Density-matrix bounds for nitrogen trifluoride (NF₃) as the N–F1 bond stretches, (6e, 6o)

The model geometry is C3v, with these bond lengths in Å: each N–F 1.35. Angle: F1–N–F2 102°. From there N–F1 is set to r = 1.1, 1.35, 1.6, 2, 2.3 and 2.7 Å, the pieces moving rigidly. At each point H is the Coulomb Hamiltonian of 6 electrons in the 6 natural orbitals of a ¹A′ CASSCF/cc-pVDZ solution, with 14 inner orbitals (9 a′, 5 a″) kept full. This finite model is defined by its integrals in double precision, and its lower bounds say nothing about the continuum.

Orbitals at 1.35 Å (Cs labels; main atomic weights):
1 (a′): σ(N–F); F 2p 54%, N 2p 41%
2 (a′): σ(N–F1); F1 2p 45%, N 2p 31%
3 (a″): σ(N–F2, N–F3); F2/F3 2p 68%, N 2p 31%
4 (a′): σ*(N–F); F 2p 40%, N 2p 27%, N 2s 24%
5 (a′): σ*(N–F1); N 2p 57%, F1 2p 19%
6 (a″): σ*(N–F2, N–F3); N 2p 57%, F2/F3 2p 30%

E(r) is H's lowest singlet eigenvalue, in millihartree (mEh) from −352.553 hartree. The correlation energy will mean its depth below the restricted Hartree–Fock solution of H that is reached from Φ, the closed-shell determinant of these orbitals with most weight in that state. How do the lower bounds hold up along this path, and do MP2 or coupled cluster fall below them?

Energy bounds are rounded outwards (lower ones down, upper ones up), and MP2, CCSD and CCSD(T) energies towards E. The bounds' gaps, and the percentages that follow, come from the printed numbers.

⟨H⟩ is linear in the one- and two-electron density matrices (the moments), so its minimum under conditions that every state obeys is a lower bound, here certified in interval arithmetic. The minimizing moments are called the optimum. With annihilators a, occupations n = a†a and their total N, ⟨B†B⟩ ≥ 0 for any linear combination B of monomials aa (D), a†a† (Q) or a†a (G). For aaa (T1) or a†aa (T2), the three-electron terms cancel in ⟨B†B + BB†⟩ ≥ 0. The moments are spin-invariant, and obey the sum rules ⟨X(N − 6)⟩ = ⟨XS_z⟩ = 0 for X = 1 or a†a.

Full CI gives the trial state Ψ (¹A′), which is numerically exact, so the gaps below are the lower bounds' own slack.
r | natural occupations | weight of Φ | correlation energy | E ≤
1.1 Å | 1.99 1.96 1.96 0.04 0.03 0.01 | 0.96 | 93.7 | −31.475
1.35 Å | 1.96 1.96 1.96 0.05 0.04 0.04 | 0.94 | 116 | −116.786
1.6 Å | 1.96 1.96 1.88 0.12 0.05 0.04 | 0.90 | 143 | −105.120
2 Å | 1.96 1.96 1.61 0.39 0.05 0.04 | 0.77 | 207 | −74.327
2.3 Å | 1.96 1.96 1.38 0.62 0.05 0.04 | 0.66 | 262 | −64.258
2.7 Å | 1.96 1.96 1.18 0.82 0.05 0.04 | 0.57 | 319 | −59.785

Lower bounds, with each gap as a share of the correlation energy:
r | DQ | DQG | DQG+T1 | DQG+T1+T2
1.1 Å | −190.8 (170%) | −35.03 (3.8%) | −32.186 (0.76%) | −31.544 (0.074%)
1.35 Å | −350 (201%) | −121.64 (4.2%) | −118.001 (1.0%) | −116.939 (0.13%)
1.6 Å | −360 (178%) | −110.79 (4.0%) | −106.843 (1.2%) | −105.347 (0.16%)
2 Å | −322 (120%) | −80.58 (3.0%) | −76.270 (0.94%) | −74.565 (0.11%)
2.3 Å | −317 (96%) | −70.27 (2.3%) | −65.837 (0.60%) | −64.415 (0.060%)
2.7 Å | −323 (83%) | −65.37 (1.8%) | −60.943 (0.36%) | −59.879 (0.029%)
mean seconds | 0.02 | 0.04 | 0.08 | 0.4

Next is the DQG optimum, uncertified. An eigenvalue is the least value of a condition's mean square over B with coefficients of norm 1 (– if above −10⁻⁵).
r | DQG gap | largest difference from Ψ's occupations | T1 eigenvalue | T2 eigenvalue | gap closed by T1
1.1 Å | 3.555 | 0.0027 | −0.0023 | −0.0036 | 80%
1.35 Å | 4.854 | 0.0057 | −0.0052 | −0.0069 | 75%
1.6 Å | 5.67 | 0.0052 | −0.0071 | −0.0091 | 70%
2 Å | 6.253 | 0.0062 | −0.0081 | −0.014 | 69%
2.3 Å | 6.012 | 0.0064 | −0.0085 | −0.015 | 74%
2.7 Å | 5.585 | 0.0061 | −0.0087 | −0.016 | 79%

At 1.35 Å, Ψ has the leading weights |222000⟩ 0.939, |112110⟩ 0.010, |121101⟩ 0.010 (digits are occupations of that point's natural orbitals, in order). The DQG optimum violates T2, for example on orbitals 1 [σ(N–F)], 2 [σ(N–F1)], 4 [σ*(N–F)], 5 [σ*(N–F1)] and 6 [σ*(N–F2, N–F3)]. Take B₁ = a†₄↓a₆↑a₁↑, B₂ = a†₆↓a₅↑a₂↑ and B₃ = a†₆↓a₄↑a₁↑, with {B₁†, B₂} = 0 (braces are anticommutators).
rounded mean of | Ψ | DQG
{B₁†, B₁} = n₁↑(1−n₄↓)n₆↑ + (1−n₁↑)n₄↓(1−n₆↑) = n₄↓ − n₁↑n₄↓ + n₁↑n₆↑ − n₄↓n₆↑ | 0.0183 | 0.0241
{B₂†, B₂} = n₂↑n₅↑(1−n₆↓) + (1−n₂↑)(1−n₅↑)n₆↓ | 0.0057 | 0.0066
{B₃†, B₃} = n₁↑n₄↑(1−n₆↓) + (1−n₁↑)(1−n₄↑)n₆↓ | 0.0098 | 0.0040
{B₁†, B₃} = −[n₁↑ + (1−n₁↑)]a†₆↑a†₆↓a₄↓a₄↑ = −a†₆↑a†₆↓a₄↓a₄↑ | −0.0071 | −0.0097
{B₂†, B₃} = [(1−n₆↓) + n₆↓]a†₂↑a†₅↑a₄↑a₁↑ = a†₂↑a†₅↑a₄↑a₁↑ | −0.0044 | −0.0039
For B = B₁ + B₂ + 2B₃, the last column gives ⟨B†B + BB†⟩ = 0.0241 + 0.0066 + 4×0.0040 − 4×0.0097 − 4×0.0039 = −0.0077, against 0.0172 in Ψ. Alone, this 3×3 block gives E ≥ −121.56, closing 1.6% of the gap.

That optimum also violates T1, for example on orbitals 1 [σ(N–F)], 2 [σ(N–F1)], 3 [σ(N–F2, N–F3)], 4 [σ*(N–F)] and 5 [σ*(N–F1)]. Take B₁ = a₅↓a₃↑a₂↑ and B₂ = a₄↓a₃↑a₁↑.
rounded mean of | Ψ | DQG
{B₁†, B₁} = n₂↑n₃↑n₅↓ + (1−n₂↑)(1−n₃↑)(1−n₅↓) = 1 − n₂↑ − n₃↑ − n₅↓ + n₂↑n₃↑ + n₂↑n₅↓ + n₃↑n₅↓ | 0.0050 | 0.0054
{B₂†, B₂} = n₁↑n₃↑n₄↓ + (1−n₁↑)(1−n₃↑)(1−n₄↓) | 0.0075 | 0.0022
{B₁†, B₂} = [n₃↑ + (1−n₃↑)]a†₂↑a†₅↓a₄↓a₁↑ = a†₂↑a†₅↓a₄↓a₁↑ | −0.0053 | −0.0045
In the last column the cross term's size exceeds the Cauchy–Schwarz limit √(0.0054×0.0022) = 0.0034. For B = B₁ + B₂, ⟨B†B + BB†⟩ = 0.0054 + 0.0022 − 2×0.0045 = −0.0014, against 0.0019 in Ψ. Alone, this 2×2 block gives E ≥ −121.62, closing 0.4% of the gap.

At 2 Å, where the DQG gap is largest in mEh, Ψ has the leading weights |222000⟩ 0.770, |220200⟩ 0.186, |112011⟩ 0.015. The DQG optimum violates T2, for example on orbitals 1 [σ(N–F2, N–F3)], 3 [σ(N–F1)], 4 [σ*(N–F1)] and 5 [σ*(N–F2, N–F3)]. Take B₁ = a†₁↓a₃↓a₃↑ and B₂ = a†₅↑a₄↑a₃↑.
rounded mean of | Ψ | DQG
{B₁†, B₁} = (1−n₁↓)n₃↑n₃↓ + n₁↓(1−n₃↑)(1−n₃↓) = n₁↓ − n₁↓n₃↑ − n₁↓n₃↓ + n₃↑n₃↓ | 0.206 | 0.206
{B₂†, B₂} = n₃↑n₄↑(1−n₅↑) + (1−n₃↑)(1−n₄↑)n₅↑ | 0.001 | −0.001
{B₁†, B₂} = [n₃↑ + (1−n₃↑)]a†₃↓a†₅↑a₄↑a₁↓ = a†₃↓a†₅↑a₄↑a₁↓ | 0.012 | 0.027
The last column's −0.001 for B₂ is already impossible, and the cross term makes it worse. For B = B₁ − 5B₂, ⟨B†B + BB†⟩ = 0.206 − 25×0.001 − 10×0.027 = −0.089, against 0.111 in Ψ. Alone, this 2×2 block gives E ≥ −79.75, closing 13% of the gap.

That optimum also violates T1, for example on orbitals 1 [σ(N–F2, N–F3)], 3 [σ(N–F1)], 4 [σ*(N–F1)] and 5 [σ*(N–F2, N–F3)]. Take B₁ = a₅↑a₃↓a₃↑ and B₂ = a₄↑a₃↑a₁↓.
rounded mean of | Ψ | DQG
{B₁†, B₁} = n₃↑n₃↓n₅↑ + (1−n₃↑)(1−n₃↓)(1−n₅↑) = 1 − n₃↑ − n₃↓ − n₅↑ + n₃↑n₃↓ + n₃↑n₅↑ + n₃↓n₅↑ | 0.208 | 0.205
{B₂†, B₂} = n₁↓n₃↑n₄↑ + (1−n₁↓)(1−n₃↑)(1−n₄↑) | 0.001 | 0.000
{B₁†, B₂} = −[n₃↑ + (1−n₃↑)]a†₃↓a†₅↑a₄↑a₁↓ = −a†₃↓a†₅↑a₄↑a₁↓ | −0.012 | −0.027
In the last column B₂ has a mean square of about zero, which by Cauchy–Schwarz leaves no room for such a cross term. For B = B₁ + 5B₂, ⟨B†B + BB†⟩ = 0.205 + 25×0.000 − 10×0.027 = −0.065, against 0.113 in Ψ. Alone, this 2×2 block gives E ≥ −80.05, closing 8.5% of the gap.

At 2.7 Å, Ψ has the leading weights |222000⟩ 0.565, |220200⟩ 0.392, |112011⟩ 0.011. The DQG optimum violates T2, for example on orbitals 2 [σ(N–F2, N–F3)], 3 [σ(N–F1)], 4 [σ*(N–F1)] and 5 [σ*(N–F2, N–F3)]. Take B₁ = a†₂↓a₃↓a₃↑ and B₂ = a†₅↑a₄↑a₃↑.
rounded mean of | Ψ | DQG
{B₁†, B₁} = (1−n₂↓)n₃↑n₃↓ + n₂↓(1−n₃↑)(1−n₃↓) = n₂↓ − n₂↓n₃↑ − n₂↓n₃↓ + n₃↑n₃↓ | 0.412 | 0.411
{B₂†, B₂} = n₃↑n₄↑(1−n₅↑) + (1−n₃↑)(1−n₄↑)n₅↑ | 0.002 | −0.001
{B₁†, B₂} = [n₃↑ + (1−n₃↑)]a†₃↓a†₅↑a₄↑a₂↓ = a†₃↓a†₅↑a₄↑a₂↓ | −0.018 | −0.042
The last column's −0.001 for B₂ is already impossible, and the cross term makes it worse. For B = B₁ + 6B₂, ⟨B†B + BB†⟩ = 0.411 − 36×0.001 − 12×0.042 = −0.129, against 0.268 in Ψ. Alone, this 2×2 block, the better of two tried, gives E ≥ −64.35, closing 18% of the gap.

MP2, CCSD (iterated from the CISD amplitudes) and CCSD(T) are floating-point values for the same H, on the restricted Hartree–Fock solution that Φ relaxes to. A value below a lower bound is marked with the first rung that shows it. A ? means that the printed bounds do not decide. Unmarked values lie above E.
r | HOMO–LUMO gap (hartree) | MP2 | CCSD | CCSD(T)
1.1 Å | 1.29 | −5.1 | −31.14 | −31.448
1.35 Å | 1.25 | −83.4 | −116.20 | −116.728
1.6 Å | 0.83 | −59.9 | −104.30 | −105.124 ?
2 Å | 0.48 | 0.6 | −73.51 | −75.06 < DQG+T1+T2
2.3 Å | 0.35 | 27.3 | −63.71 | −66.00 < DQG+T1
2.7 Å | 0.26 | 27.8 | −59.618 | −62.7 < DQG+T1
CCSD(T) is below this H's exact energy at 2 Å, 2.3 Å and 2.7 Å, at 2.7 Å by at least −59.879 − (−62.7) = 2.821 mEh (0.88% of the correlation energy).

One point's lower bound and another's upper bound enclose E(2.7 Å) − E(1.35 Å), which the trial energies put at 57.001.
conditions | at least | at most | width over that
DQG | −65.37 − (−116.786) = 51.416 | −59.785 − (−121.64) = 61.855 | 18%
DQG+T1 | −60.943 − (−116.786) = 55.843 | −59.785 − (−118.001) = 58.216 | 4.2%
DQG+T1+T2 | −59.879 − (−116.786) = 56.907 | −59.785 − (−116.939) = 57.154 | 0.43%
DQG proves that 1.35 Å is the lowest of these points in this orbital space, whereas DQ cannot rule out 1.1 Å, 1.6 Å, 2 Å, 2.3 Å or 2.7 Å.